One electron on the bare nuclei of ethyl acetate

The 14 nuclei of C₄H₈O₂ are fixed by this idealized Z-matrix, in bohr and degrees:
C1
C2 C1 2.85
O3 C2 2.7 C1 108
C4 O3 2.55 C2 114 C1 180
C5 C4 2.85 O3 110 C2 180
O6 C4 2.3 O3 126 C2 0
H7 C1 2.05 C2 111 O3 180
H8 C1 2.05 C2 111 O3 −60
H9 C1 2.05 C2 111 O3 60
H10 C2 2.05 C1 110 H7 60
H11 C2 2.05 C1 110 H7 −60
H12 C5 2.05 C4 110 O3 −60
H13 C5 2.05 C4 110 O3 60
H14 C5 2.05 C4 109 O3 180
One nonrelativistic electron in ℝ³ has H = −½Δ − Σ Zᵢ/rᵢ in atomic units. We enclose the deepest levels of this ion, C₄H₈O₂⁴⁷⁺.

Bounds are rounded outwards (lower ones down, upper ones up). Percentages come from the printed numbers.

Near a nucleus Z, the other 13 attract by Φ + U₁ + U₂ + …, where the multipole Uₗ has the angular mean square (Mₗrˡ)²/(2l+1), so M₁ is the field. Its 1s level should be near e = −Z²/2 − Φ. Distances are shown rounded, but all sums use them unrounded.
C1: Φ = 6/2.85 + 8/4.49 + 6/6.84 + 6/8.89 + 8/7.84 + 3×1/2.05 + 2×1/4.04 + 2×1/9.11 + 1/10.7 ≈ 8.731, so e ≈ −26.731. The fields, 0.74 from C2, 0.40 from O3, 0.24 from H7, 0.24 from H8 and 9 more, combine to M₁ = 1.29; M₂ = 0.268 and M₃ = 0.203.
C2: Φ = 6/2.85 + 8/2.7 + 6/4.40 + 6/6.92 + 8/5.04 + 3×1/4.06 + 2×1/2.05 + 2×1/7.49 + 1/8.40 ≈ 10.987, so e ≈ −28.987. The fields, 1.1 from O3, 0.74 from C1, 0.32 from O6, 0.31 from C4 and 9 more, combine to M₁ = 1.26; M₂ = 0.397 and M₃ = 0.271.
O3: Φ = 6/4.49 + 6/2.7 + 6/2.55 + 6/4.43 + 8/4.32 + 1/6.29 + 2×1/4.99 + 2×1/3.91 + 2×1/4.94 + 1/6.17 ≈ 10.756, so e ≈ −42.756. The fields, 0.92 from C4, 0.82 from C2, 0.43 from O6, 0.31 from C5 and 9 more, combine to M₁ = 1.34; M₂ = 0.588 and M₃ = 0.219.
C4: Φ = 6/6.84 + 6/4.40 + 8/2.55 + 6/2.85 + 8/2.3 + 1/8.42 + 2×1/7.39 + 2×1/4.93 + 2×1/4.04 + 1/4.02 ≈ 12.500, so e ≈ −30.500. The fields, 1.5 from O6, 1.2 from O3, 0.74 from C5, 0.31 from C2 and 9 more, combine to M₁ = 0.835; M₂ = 0.829 and M₃ = 0.454.
C5: Φ = 6/8.89 + 6/6.92 + 8/4.43 + 6/2.85 + 8/4.55 + 1/10.7 + 2×1/9.10 + 2×1/7.56 + 3×1/2.05 ≈ 9.252, so e ≈ −27.252. The fields, 0.74 from C4, 0.41 from O3, 0.39 from O6, 0.24 from H12 and 9 more, combine to M₁ = 1.44; M₂ = 0.287 and M₃ = 0.209.
O6: Φ = 6/7.84 + 6/5.04 + 8/4.32 + 6/2.3 + 6/4.55 + 1/9.02 + 2×1/8.66 + 2×1/4.99 + 2×1/5.87 + 1/4.80 ≈ 9.025, so e ≈ −41.025. The fields, 1.1 from C4, 0.43 from O3, 0.29 from C5, 0.24 from C2 and 9 more, combine to M₁ = 2.08; M₂ = 0.599 and M₃ = 0.222.

Cutting space into disjoint balls and their exterior, with Neumann conditions, lowers every level. For a nucleus alone in a ball of radius d, the slopes of hydrogen's regular s and p solutions at Zd give floors, in units of Z²: O (d = 0.7) has its first two levels above −0.503×64 and −0.181×64; C (d = 0.9) has its first two levels above −0.504×36 and −0.183×36; H (d = 0.6) has no level under −2.557. In O3's ball the others attract by at most Σ Z/(distance − 0.7) ≈ 6/3.79 + 6/2 + 6/1.85 + 6/3.73 + 8/3.62 + 1/5.59 + 2×1/4.29 + 2×1/3.21 + 2×1/4.24 + 1/5.47, which rounds up to 13.6. The exterior's potential is harmonic, so it is lowest on some ball's surface. For each ball, here are that attraction, the floors under its first two levels, and the floor under the potential on its surface.
ball | others | first | second | surface
C1 | 11.9 | −30.1 | −18.5 | −18.6
C2 | 15.3 | −33.5 | −21.9 | −22.0
O3 | 13.6 | −45.8 | −25.2 | −25.1
C4 | 18.3 | −36.5 | −24.9 | −25.0
C5 | 12.6 | −30.8 | −19.2 | −19.3
O6 | 11.3 | −43.5 | −22.9 | −22.8
H10 (the worst H) | 13.9 | −16.5 | – | −15.6
So at most 6 levels lie under ρ = −25.2, set by O3's second level, and the ground energy is at least −45.8, against −1152 for the united atom.

With that count, Temple's lower bound lies about σ²/(−25.2 − e) under the energy of a trial function with variance σ². A plain 1s has σ² ≈ M₁²/Z² + 9M₂²/2Z⁴ + 45M₃²/Z⁶. The factor 1 + Σ Uₗ(1/(lZ²) + r/((l+1)Z)), over l ≤ L, cancels those multipoles and gains about 9M₁²/4Z⁴ + 15M₂²/2Z⁶ + 525M₃²/8Z⁸.
C1: σ² ≈ 1.29²/36 + 0.268²/288 + 0.203²/1037 ≈ 0.047, and with every remainder bounded it is at most 0.047, costing 0.047/1.53 = 0.031. Polarizing gains 0.0029 + 1.2×10⁻⁵ + 1.6×10⁻⁶, and leaves σ² ≤ 0.00058, 0.00015, 9.2×10⁻⁵ for L = 1, 2, 3.
C2: σ² ≈ 1.26²/36 + 0.397²/288 + 0.271²/1037 ≈ 0.045, and with every remainder bounded it is at most 0.045, costing 0.045/3.79 = 0.012. Polarizing gains 0.0028 + 2.5×10⁻⁵ + 2.9×10⁻⁶, and leaves σ² ≤ 0.00090, 0.00019, 9.1×10⁻⁵ for L = 1, 2, 3.
O3: σ² ≈ 1.34²/64 + 0.588²/910 + 0.219²/5825 ≈ 0.028, and with every remainder bounded it is at most 0.029, costing 0.029/17.6 = 0.0016. Polarizing gains 0.00099 + 9.9×10⁻⁶ + 1.9×10⁻⁷, and leaves σ² ≤ 0.00041, 1.9×10⁻⁵, 7.9×10⁻⁶ for L = 1, 2, 3.
C4: σ² ≈ 0.835²/36 + 0.829²/288 + 0.454²/1037 ≈ 0.022, and with every remainder bounded it is at most 0.023, costing 0.023/5.30 = 0.0043. Polarizing gains 0.0012 + 0.00011 + 8.1×10⁻⁶, and leaves σ² ≤ 0.0029, 0.00031, 5.3×10⁻⁵ for L = 1, 2, 3.
C5: σ² ≈ 1.44²/36 + 0.287²/288 + 0.209²/1037 ≈ 0.058, and with every remainder bounded it is at most 0.059, costing 0.059/2.05 = 0.029. Polarizing gains 0.0036 + 1.3×10⁻⁵ + 1.7×10⁻⁶, and leaves σ² ≤ 0.00072, 0.00020, 0.00014 for L = 1, 2, 3.
O6: σ² ≈ 2.08²/64 + 0.599²/910 + 0.222²/5825 ≈ 0.068, and with every remainder bounded it is at most 0.069, costing 0.069/15.8 = 0.0044. Polarizing gains 0.0024 + 1.0×10⁻⁵ + 1.9×10⁻⁷, and leaves σ² ≤ 0.00062, 5.9×10⁻⁵, 4.6×10⁻⁵ for L = 1, 2, 3.

Lehmann's method treats the 6 functions together: if (H−λ)(H−ρ) is negative on the span of m of them, m levels lie between λ and ρ. Terms between sites are bounded by Cauchy–Schwarz. This and Ritz's upper bounds take 0.9 s of interval arithmetic. The table has each level's enclosure without polarization, its widths before rounding as L grows, and the best enclosure.
level | near | L=0 | widths at L=1, 2, 3 | best | width/Φ
1 | O3 | [−42.7576, −42.7559] | 2×10⁻⁵, 1×10⁻⁶, 4×10⁻⁷ | [−42.7569309, −42.7569304] | 5×10⁻⁶%
2 | O6 | [−41.0297, −41.0253] | 4×10⁻⁵, 3×10⁻⁶, 3×10⁻⁶ | [−41.027769, −41.027765] | 4×10⁻⁵%
3 | C4 | [−30.5041, −30.4998] | 0.0005, 6×10⁻⁵, 1×10⁻⁵ | [−30.50116, −30.50114] | 0.0002%
4 | C2 | [−28.999, −28.986] | 0.0002, 5×10⁻⁵, 2×10⁻⁵ | [−28.98932, −28.98929] | 0.0003%
5 | C5 | [−27.281, −27.252] | 0.0003, 9×10⁻⁵, 6×10⁻⁵ | [−27.25590, −27.25583] | 0.0008%
6 | C1 | [−26.762, −26.731] | 0.0004, 9×10⁻⁵, 6×10⁻⁵ | [−26.73420, −26.73414] | 0.0007%

The O levels spread over at least 1.72, from O3 up to O6. The C levels spread over at least 3.76, from C4 up to C1. To more digits C5's e is in [−27.2522134, −27.2522133], so level 5 lies between 0.00361 and 0.00369 below it. The balls' −45.8 was 7.1% too low.